Periodic minorants for the fluxonium potential 2φ² − 2 cos φ + 0.2 cos 2φ

A Josephson junction shunted by an inductor, at zero flux, has H = 4n² + V in units of its charging energy, with V = 2φ² − 2 cos φ + 0.2 cos 2φ. Here n = −i d/dφ, and φ runs over the whole line. Bound the two lowest levels, E₀ and E₁.

Bounds, including those on π² and E₁ − E₀, are rounded outwards (lower ones down, upper ones up). Gaps come from the printed numbers.

Replacing the cosines by −2.2 leaves an oscillator of frequency √32, so E₀ ≥ 0.62 and E₁ ≥ 6.28. To do better, take a whole number M, put z = cos(φ/M), and keep the first J of the positive terms in φ² = M²[2(1 − z) + (1/3)(1 − z)² + (4/45)(1 − z)³ + …], for |φ| ≤ πM. Neumann cuts at ±πM only lower the levels, so in each parity the lesser of the inner level and the least V outside is a lower bound. With M = 2, V > 76.2 outside, as π² > 9.8, and J = 1 gives V ≥ 1.6z⁴ − 5.6z² − 16z + 18.2 inside. The inner problem's lowest even and odd states ψ have the sign of a factor G, so μₜ = ∫zᵗGψ dφ are moments of a positive measure (Handy and Bessis). Write (H − E)Gh(z) = GR, with primes for d/dz. Then ∫GRψ dφ = 0 is their recursion.
For E₀, with G = 1 and μ₀ = 1:
  R = (z² − 1)h″ + zh′ + (1.6z⁴ − 5.6z² − 16z + 18.2 − E)h
  1.6μₜ₊₄ − 5.6μₜ₊₂ − 16μₜ₊₁ + [0.2(5t² + 91) − E]μₜ − t(t − 1)μₜ₋₂ = 0
  μ₄ = −11.375 + 0.625E + 10μ₁ + 3.5μ₂
  μ₅ = −12μ₁ + 0.625Eμ₁ + 10μ₂ + 3.5μ₃
  μ₆ = (−617 + 35E + 560μ₁ − 26μ₂ + 10Eμ₂ + 160μ₃)/16
At E = 1.3,
  h = z⁴ − z³ + 1.1z² − 0.31z + 0.14
  h′ = 4z³ − 3z² + 2.2z − 0.31
  h″ = 12z² − 6z + 2.2
  R = 1.6z⁸ − 1.6z⁷ − 3.84z⁶ − 10.896z⁵ + 42.964z⁴ − 41.764z³ + 15.166z² − 1.789z + 0.166
R is positive for −1 < z < 1. As h > 0 too, the local energy E + R/h exceeds E, and E₀ > 1.3 (Barta).
For E₁, with G = sin(φ/4) and μ₀ = 1:
  R = (z² − 1)h″ + (2z + 1)h′ + (1.6z⁴ − 5.6z² − 16z + 18.45 − E)h
  1.6μₜ₊₄ − 5.6μₜ₊₂ − 16μₜ₊₁ + [0.05(20t² + 20t + 369) − E]μₜ + tμₜ₋₁ − t(t − 1)μₜ₋₂ = 0
  μ₄ = (−369 + 20E + 320μ₁ + 112μ₂)/32
  μ₅ = (−20 − 409μ₁ + 20Eμ₁ + 320μ₂ + 112μ₃)/32
  μ₆ = (−2503 + 140E + 2160μ₁ − 194μ₂ + 40Eμ₂ + 640μ₃)/64
At E = 7.653,
  h = z⁶ + 1.6z⁵ + 2.8z⁴ + 3.6z³ + 3.26z² + 1.71z + 0.4475
  h′ = 6z⁵ + 8z⁴ + 11.2z³ + 10.8z² + 6.52z + 1.71
  h″ = 30z⁴ + 32z³ + 33.6z² + 21.6z + 6.52
  R = 1.6z¹⁰ + 2.56z⁹ − 1.12z⁸ − 19.2z⁷ + 16.733z⁶ + 9.0512z⁵ − 10.9084z⁴ − 0.4668z³ + 2.09222z² − 0.35713z + 0.0216575
R is positive for −1 < z < 1, with minimum 0.0050 at z ≈ 0.988. Also h > 0, so E₁ > 7.653.

The table has the best bounds found for other M and J too, each with an exactly checked h. Diagonalization guides the choice of M, E and the highest moment, and the times leave out the lower orders run first. The gap is from E₀'s lower bound to its best upper bound, which is given below, relative to E₁ − E₀ ≈ 6.47.

M | J | highest moment in either parity | E₀ ≥ | E₁ ≥ | gap | seconds
2 | 1 | 12 | 1.394 | 7.66 | 0.0077 | 0.2
2 | 2 | 16 | 1.4391 | 7.881 | 7.2×10⁻⁴ | 0.3
3 | 1 | 16 | 1.422 | 7.80 | 0.0034 | 0.3
3 | 3 | 24 | 1.443713 | 7.91374 | 1.1×10⁻⁵ | 0.6
4 | 4 | 32 | 1.4437831 | 7.9144050 | 3.5×10⁻⁷ | 1
5 | 8 | 32 | 1.443785349 | 7.91441429 | 5.7×10⁻⁹ | 2

For M = 3 and J = 3 the potential is 6.4z⁶ − 9.6z⁴ − 9.6z³ + 14.4z² − 46.8z + 43.4. Moments up to z⁸, z¹², z¹⁶ and z²⁰ give E₀ ≥ 0.3, 1.4346, 1.44342 and 1.443713.

From above, a Gaussian of variance v, and φ times it, have the energies
  1/v + 2v − 2 exp(−0.5v) + 0.2 exp(−2v)
  3/v + 6v − 2(1 − v) exp(−0.5v) + 0.2(1 − 4v) exp(−2v)

oscillator states of each parity | v | E₀ ≤ | E₁ ≤
1 | 0.7 | 1.469 | 7.975
4 | 0.5 | 1.4437880 | 7.914448
12 | 0.7 | 1.443785386 | 7.91441456
45 | 0.3 | 1.443785387 | 7.91441456

So the best bounds put the transition energy E₁ − E₀ in [6.470628904, 6.470629211].